Bounds from concavity in the t–J–V model on the comb at n = 2/3

Spin-½ electrons move on an infinite one-dimensional lattice with sites A and B in each cell, and the operators c are projected so that no site is doubly occupied. Each cell's bonds, with the far end's cell offset in brackets, are of two types:
  α (backbone): A–A(1), with t = 1, V = 2, J = 0.4
  β (teeth): A–B, with t = 0.5, V = 1, J = 0.1
Coordination numbers are 3 for A, and 1 for B.

  H = Σ_bonds [−t T_ij + V n_i n_j + J(S_i·S_j − (1/4) n_i n_j)],

with T_ij = Σ_σ (c†_iσ c_jσ + h.c.), n_i = n_i↑ + n_i↓ and S_i the spin at i. There are n = 2/3 electrons per site, or 4/3 per cell, and e is the ground-state energy per site. Let x = 0.5 be the hopping on the β bonds. What do energy bounds at other values of x prove about w = ⟨∂H/∂x⟩ per site, in any ground state at x = 0.5?

Bounds on e and w are rounded outwards (lower ones down, upper ones up), and a tiny safety margin can shift even round values. Gaps come from the printed numbers.

Here w = −0.5⟨T_ij on β bonds⟩, averaged over equivalent terms. The ground state at x = 0.5 is a trial state at any other x, so e(x) ≤ e(0.5) + (x − 0.5)w. A lower bound at a larger x therefore limits w from below, and one at a smaller x from above.

Lower bounds come from Anderson's argument. In a symmetry-averaged state equivalent terms have equal means, so one cell of H − μ Σ n_i has the same mean as any cluster operator h with the same total coefficient for each type of term. That mean is at least the lowest level of h over all particle numbers. The coefficients are optimized on the sites A0 A1 B1 A2 A3, and then on A0 A1 B1 A2 B2 A3 B3 A4 B4 A5, there with T_ij and S_i·S_j allowed on further pairs, in 15 s a point. Sites are named by position, so B1 is site B of cell 1. Upper bounds are from matrix-product states of bond dimension up to 56. The gap between the two is given relative to the energy that the upper bound gains over uncorrelated sites, filled at random.

At x = 0.5, with sites numbered from 1 as listed, the coefficients on five sites, at μ = 1.33, round to
  h = −0.3 T_12 − 0.5 T_24 − 0.2 T_45 − 0.5 T_23 − 0.17 S_1·S_2 + 0.34 S_2·S_4 + 0.23 S_4·S_5 + 0.1 S_2·S_3 + 0.66 n_1 n_2 + 0.87 n_2 n_4 + 0.37 n_4 n_5 + 0.975 n_2 n_3 − 0.16 n_1 − 1.07 n_2 − 0.08 n_4 − 0.02 n_5 − 1.33 n_3.
With 0, 1, 2, … electrons the lowest levels are about 0.00, −1.80, −2.177, −2.176, −1.86, −0.14. The proved minimum gives e ≥ [−2.1766 + 1.33 × 4/3]/2 ≥ −0.2017. A separate certificate, not shown, has less rounded coefficients, and its own minimum over all particle numbers gives −0.2016.

At x = 1, the coefficients on five sites, at μ = 1.96, round to
  h = −0.33 T_12 − 0.49 T_24 − 0.18 T_45 − T_23 − 0.13 S_1·S_2 + 0.37 S_2·S_4 + 0.16 S_4·S_5 + 0.1 S_2·S_3 + 0.76 n_1 n_2 + 0.97 n_2 n_4 + 0.17 n_4 n_5 + 0.975 n_2 n_3 − 0.25 n_1 − 1.51 n_2 − 0.21 n_4 + 0.01 n_5 − 1.96 n_3.
The levels are about 0.00, −2.81, −3.236, −3.239, −3.03, −1.38. The proved minimum gives e ≥ [−3.2394 + 1.96 × 4/3]/2 ≥ −0.3131. A separate certificate with less rounded coefficients gives −0.3123.

The table's other lower bounds, including all those on 10 sites, come from separate certificates that are not shown. Unless stated otherwise, what follows uses the better lower bound in each row.
x | lower bound, 5 sites | lower bound, 10 sites | upper bound | uncorrelated sites | gap
0 | −0.1295 | −0.1138 | – | – | –
0.125 | −0.1407 | −0.1184 | – | – | –
0.25 | −0.1577 | −0.1294 | −0.1123 | 0.6389 | 2.3%
0.375 | −0.1783 | −0.1444 | – | – | –
0.5 | −0.2016 | −0.1626 | −0.1449 | 0.6389 | 2.3%
0.75 | −0.2540 | −0.2057 | – | – | –
1 | −0.3123 | −0.2557 | −0.2367 | 0.6389 | 2.2%
1.5 | −0.4405 | −0.3705 | – | – | –
2 | −0.5787 | −0.4988 | – | – | –

The chords from x = 0.5 are:
  to 0: w ≤ (−0.1449 + 0.1138)/0.5 ≤ −0.062
  to 0.125: w ≤ (−0.1449 + 0.1184)/0.375 ≤ −0.070
  to 0.25: w ≤ (−0.1449 + 0.1294)/0.25 ≤ −0.062
  to 0.375: w ≤ (−0.1449 + 0.1444)/0.125 ≤ −0.004
  to 0.75: w ≥ (−0.2057 + 0.1449)/0.25 ≥ −0.244
  to 1: w ≥ (−0.2557 + 0.1449)/0.5 ≥ −0.222
  to 1.5: w ≥ (−0.3705 + 0.1449) ≥ −0.226
  to 2: w ≥ (−0.4988 + 0.1449)/1.5 ≥ −0.236
So −0.222 ≤ w ≤ −0.070, from x = 1 and 0.125. The trial state has −0.152 (uncertified). With five sites the range is −0.290 to −0.030. The short chord to 0.75 is not the best, and over so small a step the gap 0.0177 amounts to 0.071 in w.

At x = 0.25 the best chords go to 0.75 and 0: w ≥ (−0.2057 + 0.1123)/0.5 ≥ −0.187 and w ≤ (−0.1123 + 0.1138)/0.25 ≤ 0.006, against −0.106 in the trial state.
At x = 1 the best chords go to 2 and 0.5: w ≥ (−0.4988 + 0.2367) ≥ −0.263 and w ≤ (−0.2367 + 0.1626)/0.5 ≤ −0.148, against −0.209 in the trial state.
These two ranges overlap, so they do not prove that w changes at all. Concavity also fills in the table: e(0.625) is at least the average of −0.1626 and −0.2057, so at least −0.1842, and at most −0.1449 + 0.125 × (−0.070) ≤ −0.1536.